Choosing moments to bound the energy of a C₁₄H₁₄ hydrocarbon with one hexagon in the Pariser–Parr–Pople model

The molecule is C₁₄H₁₄, with the SMILES C=CC(C=C)=C1C=CC(=C)C=C1C=C. Its 14 carbons, numbered in that order, have one π orbital each, and the 14 bonds are 1–2–3–4–5, 6–7–8–9–10, 11–12–13–14, 3–6, 6–12 and 9–11. The Hamiltonian is H = −Σ tᵢⱼhᵢⱼ + U Σ nᵢ↑nᵢ↓ + Σ Vᵢⱼ(nᵢ − 1)(nⱼ − 1), where hᵢⱼ = Σσ (c†ᵢσ cⱼσ + h.c.) hops along a bond. The hopping tᵢⱼ is 2.2 eV on 2–3, 3–4, 6–7, 6–12, 8–9, 9–11 and 12–13, and 2.6 eV on the other bonds, with U = 8 eV. The geometry is idealized as flat, with bonds of 1.4 Å, regular rings, radial bonds from the rings and 120° angles in the chains; 1–2–3–6, 6–3–4–5, 2–3–6–7 and 6–12–13–14 are trans. The last sum has each pair of atoms once. At r Å apart, Vᵢⱼ is the screened form U/(2√(1 + 0.6117r²)) rounded to 0.01 eV, which at the shortest distances gives 2.70 eV at 1.40 Å, 1.87 eV at 2.42 Å and 1.66 eV at 2.80 Å.

E₀ is the lowest energy of this finite lattice model with 14 π electrons. Which of nine families of constraints raise a lower bound on it most?

Bounds are rounded outwards (lower ones down, upper ones up), and in the table of candidates, shares between 1.5% and 2% are rounded down. Unless stated otherwise, gaps and percentages come from the printed numbers.

The Hückel levels are ±5.521, ±4.382, ±3.632, ±2.748, ±2.600, ±1.885 and ±0.679 eV, so 14 free electrons close a shell below a gap of 1.358 eV, at a total of −42.89 eV. With the interaction, the best determinant found, which breaks spin symmetry with |n↑ − n↓| up to 0.67, gives E₀ ≤ −24.4223 eV, and a matrix-product state of bond dimension 200 gives E₀ ≤ −27.3965 eV. Their difference, 2.9742 eV, serves as the correlation energy.

A ground state makes the matrix ⟨A†B⟩ positive semidefinite for A, B in any list of operators, and has ⟨A†(Σnᵢ − 14)⟩ = 0, so the least ⟨H⟩ under these conditions is a lower bound. The first list has 1, cᵢσ, nᵢ, nᵢ↑nᵢ↓, cᵢ↑cᵢ↓, the spins Sᵢ and their adjoints. Averaging over spin rotations and particle–hole conjugation leaves 427 unknown moments, and the bound is −42.8935 eV, which up to rounding is no better than dropping the interaction. No state has the optimal moments found. They make atom 13 empty, single and double with probabilities p₀ = 0.000, p₁ = 1.000 and p₂ = 0.000, for which Cauchy–Schwarz limits √(⟨h₁₂,₁₃⟩² + ⟨h₁₃,₁₄⟩²) to √(8p₁)(√p₀ + √p₂) = 0.00, yet they have √(0.748² + 1.847²) = 1.99.

At atom 3 the equations of motion are
  [c₃↑, H] = −2.2c₂↑ − 2.2c₄↑ − 2.6c₆↑ + 8n₃↓c₃↑ + φc₃↑,
  [n₃↓c₃↑, H] = 8n₃↓c₃↑ + φn₃↓c₃↑ − 2.2(n₃↓c₂↑ − S⁻₃c₂↓ + c†₂↓c₃↑c₃↓) − 2.2(n₃↓c₄↑ − S⁻₃c₄↓ + c†₄↓c₃↑c₃↓) − 2.6(n₃↓c₆↑ − S⁻₃c₆↓ + c†₆↓c₃↑c₃↓),
where φ = 2.7(n₂ − 1) + 2.7(n₄ − 1) + 2.7(n₆ − 1) + 1.87(n₁ − 1) + … is the potential of the other atoms.
They suggest some of these nine candidates, each taken together with adjoints, spin-rotated images and i ↔ j:
- Hubbard operators: nᵢ↓cᵢ↑ on the 14 atoms
- bond hops: c†ᵢσ cⱼσ′ on the 14 bonds
- spin-dressed electrons: Sᶻᵢcⱼ↑ + S⁻ᵢcⱼ↓ on the 14 bonds
- pair-dressed holes: c†ⱼ↓cᵢ↑cᵢ↓ on the 14 bonds
- spin twists: Sᵢ×Sⱼ on the 14 bonds
- distant charge dressings: nᵢcₖ↑ on the 18 pairs i, k two bonds apart
- distant pairs: cᵢσ cₖσ′ on the 18 pairs i, k two bonds apart
- three-site density matrices: ρ ⪰ 0 on the 18 connected triples
- stationarity conditions: ⟨[H, A†B]⟩ = 0, true of any eigenstate, for A and B of the form cᵢ↑ or nᵢ↓cᵢ↑

Each round tries every candidate left. The table gives the share of the remaining gap that it closes, and the best is kept. A row ends when its family is kept, and too large means over 3500 moments. Nothing tried in round 6 reaches 2%, so we stop there. Figures for sets whose bounds aren't printed use unrounded values.

candidate | round 1 | round 2 | round 3 | round 4 | round 5 | round 6
Hubbard operators | 82% | 25% | 42% | 27%
bond hops | 86%
spin-dressed electrons | 0% | 29%
pair-dressed holes | 53% | 3% | 28% | 7% | 11%
spin twists | 0% | 0% | 1.5% | 1% | 0.3% | 0.2%
distant charge dressings | 0% | 0% | 1% | 5% | 8% | too large
distant pairs | 0% | 0% | 0% | 0% | 0% | 0%
three-site density matrices | 71% | 16% | 42%
stationarity conditions | 0% | 0% | 0% | 0% | 0% | 0%

round | added | moments | largest block | seconds for the kept set | E₀ ≥ | gap/correlation energy
1 | bond hops | 941 | 29 | 1.1 | −29.6155 | 75%
2 | spin-dressed electrons | 1269 | 42 | 2.0 | −28.9733 | 53%
3 | three-site density matrices | 1791 | 42 | 5.6 | −28.3104 | 31%
4 | Hubbard operators | 2006 | 56 | 7.4 | −28.0682 | 23%
5 | pair-dressed holes | 2708 | 84 | 15 | −27.9974 | 20%

The spin-dressed electrons work together with the bond hops: they raise the bound by under 0.001 eV in round 1, but by 0.6422 eV in round 2. Once the bond hops are in, the gain from Hubbard operators falls from 12.680 eV to 0.551 eV. Leaving one family out of the final set multiplies its gap by 2.0 (bond hops), 1.80 (spin-dressed electrons), 1.16 (three-site density matrices), 1.42 (Hubbard operators) and 1.12 (pair-dressed holes).

Here are some uncertified moments of the optima found, beside the trial state's. Some spin correlations are left out.

moment | round 1 | round 2 | round 5 | trial state
⟨n₁↑n₁↓⟩ | 0.131 | 0.129 | 0.134 | 0.137
⟨n₂↑n₂↓⟩ | 0.147 | 0.148 | 0.156 | 0.157
⟨n₃↑n₃↓⟩ | 0.147 | 0.152 | 0.163 | 0.170
⟨n₄↑n₄↓⟩ | 0.147 | 0.148 | 0.156 | 0.157
⟨n₅↑n₅↓⟩ | 0.131 | 0.129 | 0.134 | 0.137
⟨h₁₂⟩ | 1.567 | 1.588 | 1.610 | 1.659
⟨h₂₃⟩ | 0.876 | 0.829 | 0.778 | 0.700
⟨h₃₄⟩ | 0.875 | 0.829 | 0.777 | 0.700
⟨h₃₆⟩ | 1.233 | 1.227 | 1.246 | 1.328
⟨h₄₅⟩ | 1.567 | 1.588 | 1.610 | 1.659
⟨S₁·S₂⟩ | – | −0.437 | −0.451 | −0.470
⟨S₂·S₃⟩ | – | −0.118 | −0.125 | −0.090
⟨S₃·S₄⟩ | – | −0.117 | −0.125 | −0.090
⟨S₃·S₆⟩ | – | −0.252 | −0.287 | −0.297

The mean occupations per one-electron orbital, each rounded on its own, are:

level | round 1 | round 2 | round 5 | trial state
−5.521 | 1.976 | 1.950 | 1.958 | 1.954
−4.382 | 1.970 | 1.944 | 1.942 | 1.937
−3.632 | 1.951 | 1.929 | 1.926 | 1.920
−2.748 | 1.943 | 1.924 | 1.902 | 1.895
−2.600 | 1.914 | 1.899 | 1.891 | 1.895
−1.885 | 1.904 | 1.902 | 1.876 | 1.875
−0.679 | 1.798 | 1.831 | 1.674 | 1.728
0.679 | 0.202 | 0.169 | 0.326 | 0.272
1.885 | 0.096 | 0.098 | 0.124 | 0.125
2.600 | 0.086 | 0.101 | 0.109 | 0.105
2.748 | 0.057 | 0.076 | 0.098 | 0.105
3.632 | 0.049 | 0.070 | 0.074 | 0.080
4.382 | 0.030 | 0.056 | 0.057 | 0.063
5.521 | 0.024 | 0.050 | 0.042 | 0.046

With the multipliers checked in interval arithmetic, the families kept give −27.9974 ≤ E₀ ≤ −27.3965 eV.